Sums of squares for a spin-½ chain with XX and XZ terms

Each site n ∈ ℤ has a spin ½, with Pauli matrices Xₙ, Yₙ, Zₙ, and

H = Σₙ [−XₙXₙ₊₁ − XₙZₙ₊₁].

Bound the ground-state energy per site, e, by writing H as a constant plus squares.

Bounds are rounded outwards (lower ones down, upper ones up). Gaps come from the printed numbers.

Term by term, e ≥ −2. Anticommuting terms do better, with a term shared among its translates where that helps: (−0.5X₁Z₂ − X₂X₃ − 0.5X₂Z₃)² = 1.5, so e ≥ −√1.5 ≥ −1.225.

A square A†A has a nonnegative mean, and a Pauli string's lies in [−1, 1]. Write ≃ for equality once summed over translates.
A = 5 − 2X₁Z₂ − 4X₂X₃ − 2X₂Z₃ has A†A = 49 − 20X₁Z₂ − 40X₂X₃ − 20X₂Z₃ ≃ 49 − 40X₁X₂ − 40X₁Z₂.
The summand of H is then ≃ 0.025 A†A − 1.225, so e ≥ −1.225. That does no better than the anticommuting sets.

Matrix-product states of bond dimension χ give e ≤ −1.21599 (χ = 2) and −1.216006 (χ = 4 to 32). The best product state found has −1.207107, which puts the correlation energy at about 0.008899. Gaps to −1.216006 below are fractions of that.

A semidefinite program finds the best squares built from all strings, of limited length, in a window of sites, with leftover terms of H bounded by their size:

most factors | most sites spanned | window | strings | e ≥ | gap | time
1 | 1 | 4 | 13 | −1.415 | 22× | 0.02 s
1 | 1 | 12 | 37 | −1.415 | 22× | 0.03 s
2 | 2 | 4 | 40 | −1.2248 | 99% | 0.03 s
2 | 2 | 10 | 112 | −1.2203 | 48% | 0.2 s
2 | 3 | 6 | 100 | −1.2194 | 38% | 0.1 s
3 | 3 | 4 | 112 | −1.2248 | 99% | 0.08 s
3 | 3 | 6 | 208 | −1.21677 | 8.6% | 0.6 s
2 | 3 | 10 | 184 | −1.2188 | 31% | 1 s
3 | 3 | 8 | 304 | −1.216097 | 1.0% | 5 s
3 | 4 | 6 | 397 | −1.21677 | 8.6% | 2 s

So −1.216097 ≤ e ≤ −1.216006. The lower bound comes from the row (3, 3, 8), by a separate certificate that is not printed.

uncertified mean | best row's optimum | trial state
XₙXₙ₊₁ | 0.834 | 0.835
XₙZₙ₊₁ | 0.382 | 0.381